Two bosons in a double well, in one dimension

Two bosons (ħ = m = 1) move in the continuum on the whole line, in the potential v(x) = −3 exp(−(x + 1.5)²/0.5625) − 2 exp(−(x − 1.5)²/0.5625). They have the softened dipolar repulsion w(r) = 2/(r² + 1)^(3/2). E is the lowest level, and E′ the second level.

Bounds, including those on v, orbital energies and Onsager's cost, are rounded outwards (lower ones down, upper ones up). Gaps come from the printed numbers.

Cutting the line at ±9 with Neumann conditions can only lower E, and v ≥ −0.001 outside. With one or two particles out there, their repulsion dropped and the rest bounded as below, the energy is at least −1.702 − 0.001 = −1.703 or −2 × 0.001 = −0.002. So a lower bound for |x| < 9 holds on the whole line, up to −1.703.

Inside the cuts, orbitals 1 to 5 have energies of at least −1.702, −0.996, −0.027, 0.021, 0.056. Dropping w gives E ≥ −2 × 1.702 = −3.404.

Onsager: w is positive definite, so the two particles with countercharges 0.9 and 0.5 at −1.5 and 1.5 have energy ≥ 0, self-terms included. In place of their repulsion, v gains 0.9w(|x + 1.5|) + 0.5w(|x − 1.5|), at a cost of ½(2 + 0.9² + 0.5²)w(0) + 0.45w(3) ≤ 3.089. The new levels inside the cuts give E ≥ −2 × 0.335 − 3.089 = −3.759, worse than dropping w.

A preliminary trial state gives E ≤ −2.61. Bazley's inequality w ≥ P[P(w + c)⁻¹P]⁻¹P − c holds for any projection P and shift c > 0. If P keeps the orbital products with energy under the cutoff −2.61 + c, all others stay at or above −2.61, and a finite matrix gives the bound. For the orbitals (1,1) alone, ⟨w⟩ ≈ 1.346 would become 1/0.5383 − 0.7 ≈ 1.158 at c = 0.7. The cutoff −1.91 keeps (1,1), (1,2) and (2,2), where 1/(w + 0.7) ≈ [[0.538, −0.060, −0.007], [−0.060, 1.260, 0.062], [−0.007, 0.062, 0.589]]. From unrounded entries and orbital energies, H becomes [[−2.2358, 0.0889, 0.0124], [0.0889, −2.5946, −0.0834], [0.0124, −0.0834, −0.9846]], which gives −2.620. The best trial state's main configurations in the first eight orbitals have these uncertified weights.
orbitals | energy | in that matrix's lowest state | in the best trial state (hard-wall orbitals)
(1,2) | −1.702 − 0.996 = −2.698 | 0.9459 | 0.9493
(1,1) | −2 × 1.702 = −3.404 | 0.0514 | 0.0429
(1,3) | −1.702 − 0.027 = −1.729 | left out | 0.0031
(2,2) | −2 × 0.996 = −1.992 | 0.0026 | 0.0026
(1,5) | −1.702 + 0.056 = −1.646 | left out | 0.0006
(2,3) | −0.996 − 0.027 = −1.023 | left out | 0.0006
all others | – | 0.0001 | 0.0009

Rayleigh–Ritz with walls at ±9 gives upper bounds, and gaps are relative to w's effect, 0.789.
c | cutoff | Neumann states | lower | upper | gap | time
0.7 | −1.91 | 3 | −2.620 | −2.604 | 2.0% | 40 ms
1.5 | −1.11 | 9 | −2.6159 | −2.6111 | 0.61% | 40 ms
3 | 0.39 | 36 | −2.61477 | −2.61418 | 0.075% | 50 ms
5 | 2.39 | 93 | −2.614670 | −2.614590 | 0.010% | 60 ms
10 | 7.39 | 229 | −2.6146494 | −2.6146401 | 0.0012% | 0.11 s
So −2.6146494 ≤ E ≤ −2.6146401. Removing one particle leaves one particle in [−1.70177, −1.70176], costing 0.9128701 to 0.9128894.

The same method encloses the other state.
state | bound without w (inside the cuts) | main orbitals and weight | lower | upper | minus E
second level | −2.698 | (1,1), 91% | −2.1315331 | −2.1315255 | [0.4831070, 0.4831239]

Other repulsions give:
w | E | E′ − E
0.2/(r² + 1)^(3/2) | [−3.26987, −3.26986] | [0.58501, 0.58503]
0.5/(r² + 1)^(3/2) | [−3.07368, −3.07366] | [0.40733, 0.40736]
1/(r² + 1)^(3/2) | [−2.77280, −2.77277] | [0.15274, 0.15279]
3/(r² + 1)^(3/2) | [−2.56860, −2.56859] | [0.86459, 0.92360]